Pair creation of bosons on a star with three arms

The a are boson annihilation operators. Enclose the lowest eigenvalue E₀ of
  (a) H = 13a₁†a₁ + 13a₂†a₂ + 13a₃†a₃ + 13a₄†a₄ + (4a₁a₂ + 4a₁a₃ + 4a₁a₄ + h.c.)
  (b) H = 6a₁†a₁ + 5a₂†a₂ + 5a₃†a₃ + 5a₄†a₄ + (a₁a₂ + a₁a₃ + a₁a₄ + h.c.)
  (c) H = 7a₁†a₁ + 7a₂†a₂ + 7a₃†a₃ + 7a₄†a₄ + (2a₁a₂ + 2a₁a₃ + 2a₁a₄ + h.c.)
  (d) H = 7a₁†a₁ + 11a₂†a₂ + 11a₃†a₃ + 11a₄†a₄ + (3a₁a₂ + 3a₁a₃ + 3a₁a₄ + h.c.)

Bounds are rounded outwards (lower ones down, upper ones up). Percentages come from the rounded numbers as printed.

(a) Write |A|² for A†A, and share each pair term between the squares of its two sites:
  |6a₁ + a₂† + a₃† + a₄†|² = 3 + 36a₁†a₁ + a₂†a₂ + a₃†a₃ + a₄†a₄ + (6a₁a₂ + 6a₁a₃ + 6a₁a₄ + a₃†a₂ + a₄†a₂ + a₄†a₃ + h.c.)
  |a₁† + 6a₂|² = 1 + a₁†a₁ + 36a₂†a₂ + (6a₁a₂ + h.c.)
  |a₁† + 6a₃|² = 1 + a₁†a₁ + 36a₃†a₃ + (6a₁a₃ + h.c.)
  |a₁† + 6a₄|² = 1 + a₁†a₁ + 36a₄†a₄ + (6a₁a₄ + h.c.)
Subtracting these from H with weights 1/3, 1/3, 1/3, 1/3 leaves R, where
  3R = −6 + 2a₂†a₂ + 2a₃†a₃ + 2a₄†a₄ − (a₃†a₂ + a₄†a₂ + a₄†a₃ + h.c.).
Its quadratic part is diagonally dominant, hence nonnegative, so E₀ ≥ −2.

For an upper bound, take (7 − a₁†a₂† − a₁†a₃† − a₁†a₄†)|0⟩. With amplitudes v₀ and vᵢⱼ, pair couplings g and frequencies ω, the energy is 2v₀Σ gᵢⱼvᵢⱼ + Σ (ωᵢ + ωⱼ)vᵢⱼ² over the squared norm. So ⟨H⟩ = [14·(−12) + 26 + 26 + 26]/52 = −45/26 ≤ −1.7307.

Hence −2 ≤ E₀ ≤ −1.7307, a gap of 16% of the trial energy's depth below the vacuum (at 0). Numerically (uncertified) E₀ ≈ −2.0000, so the upper bound has all of the slack.

(b) Take
  |10a₁ + a₂† + a₃† + a₄†|² = 3 + 100a₁†a₁ + a₂†a₂ + a₃†a₃ + a₄†a₄ + (10a₁a₂ + 10a₁a₃ + 10a₁a₄ + a₃†a₂ + a₄†a₂ + a₄†a₃ + h.c.)
  |a₁† + 8a₂|² = 1 + a₁†a₁ + 64a₂†a₂ + (8a₁a₂ + h.c.)
  |a₁† + 8a₃|² = 1 + a₁†a₁ + 64a₃†a₃ + (8a₁a₃ + h.c.)
  |a₁† + 8a₄|² = 1 + a₁†a₁ + 64a₄†a₄ + (8a₁a₄ + h.c.)
Subtracting these from H with weights 1/20, 1/16, 1/16, 1/16 leaves R, where
  80R = −27 + 65a₁†a₁ + 76a₂†a₂ + 76a₃†a₃ + 76a₄†a₄ − (4a₃†a₂ + 4a₄†a₂ + 4a₄†a₃ + h.c.).
Its quadratic part is diagonally dominant, hence nonnegative, so E₀ ≥ −0.3375.

For an upper bound, take (11 − a₁†a₂† − a₁†a₃† − a₁†a₄†)|0⟩. So ⟨H⟩ = [22·(−3) + 11 + 11 + 11]/124 = −33/124 ≤ −0.2661.

Hence −0.3375 ≤ E₀ ≤ −0.2661, a gap of 27% of the trial energy's depth below the vacuum (at 0). Numerically E₀ ≈ −0.2798, so the lower bound has 81% of the slack.

(c) Take
  |6a₁ + a₂† + a₃† + a₄†|² = 3 + 36a₁†a₁ + a₂†a₂ + a₃†a₃ + a₄†a₄ + (6a₁a₂ + 6a₁a₃ + 6a₁a₄ + a₃†a₂ + a₄†a₂ + a₄†a₃ + h.c.)
  |a₁† + 6a₂|² = 1 + a₁†a₁ + 36a₂†a₂ + (6a₁a₂ + h.c.)
  |a₁† + 6a₃|² = 1 + a₁†a₁ + 36a₃†a₃ + (6a₁a₃ + h.c.)
  |a₁† + 6a₄|² = 1 + a₁†a₁ + 36a₄†a₄ + (6a₁a₄ + h.c.)
Subtracting these from H with weights 1/6, 1/6, 1/6, 1/6 leaves R, where
  6R = −6 + 3a₁†a₁ + 5a₂†a₂ + 5a₃†a₃ + 5a₄†a₄ − (a₃†a₂ + a₄†a₂ + a₄†a₃ + h.c.).
Its quadratic part is diagonally dominant, hence nonnegative, so E₀ ≥ −1.

For an upper bound, take (7 − a₁†a₂† − a₁†a₃† − a₁†a₄†)|0⟩. So ⟨H⟩ = [14·(−6) + 14 + 14 + 14]/52 = −21/26 ≤ −0.8076.

Hence −1 ≤ E₀ ≤ −0.8076, a gap of 24% of the trial energy's depth below the vacuum (at 0). Numerically E₀ ≈ −0.9172, so the upper bound has 57% of the slack.

(d) Take
  |5a₁ + a₂† + a₃† + a₄†|² = 3 + 25a₁†a₁ + a₂†a₂ + a₃†a₃ + a₄†a₄ + (5a₁a₂ + 5a₁a₃ + 5a₁a₄ + a₃†a₂ + a₄†a₂ + a₄†a₃ + h.c.)
  |a₁† + 5a₂|² = 1 + a₁†a₁ + 25a₂†a₂ + (5a₁a₂ + h.c.)
  |a₁† + 5a₃|² = 1 + a₁†a₁ + 25a₃†a₃ + (5a₁a₃ + h.c.)
  |a₁† + 5a₄|² = 1 + a₁†a₁ + 25a₄†a₄ + (5a₁a₄ + h.c.)
Subtracting these from H with weights 1/5, 2/5, 2/5, 2/5 leaves R, where
  5R = −9 + 4a₁†a₁ + 4a₂†a₂ + 4a₃†a₃ + 4a₄†a₄ − (a₃†a₂ + a₄†a₂ + a₄†a₃ + h.c.).
Its quadratic part is diagonally dominant, hence nonnegative, so E₀ ≥ −9/5 = −1.8.

For an upper bound, take (13 − 2a₁†a₂† − 2a₁†a₃† − 2a₁†a₄†)|0⟩. So ⟨H⟩ = [26·(−18) + 18·4 + 18·4 + 18·4]/181 = −252/181 ≤ −1.3922.

Hence −1.8 ≤ E₀ ≤ −1.3922, a gap of 29% of the trial energy's depth below the vacuum (at 0). Numerically E₀ ≈ −1.6515, so the upper bound has 64% of the slack.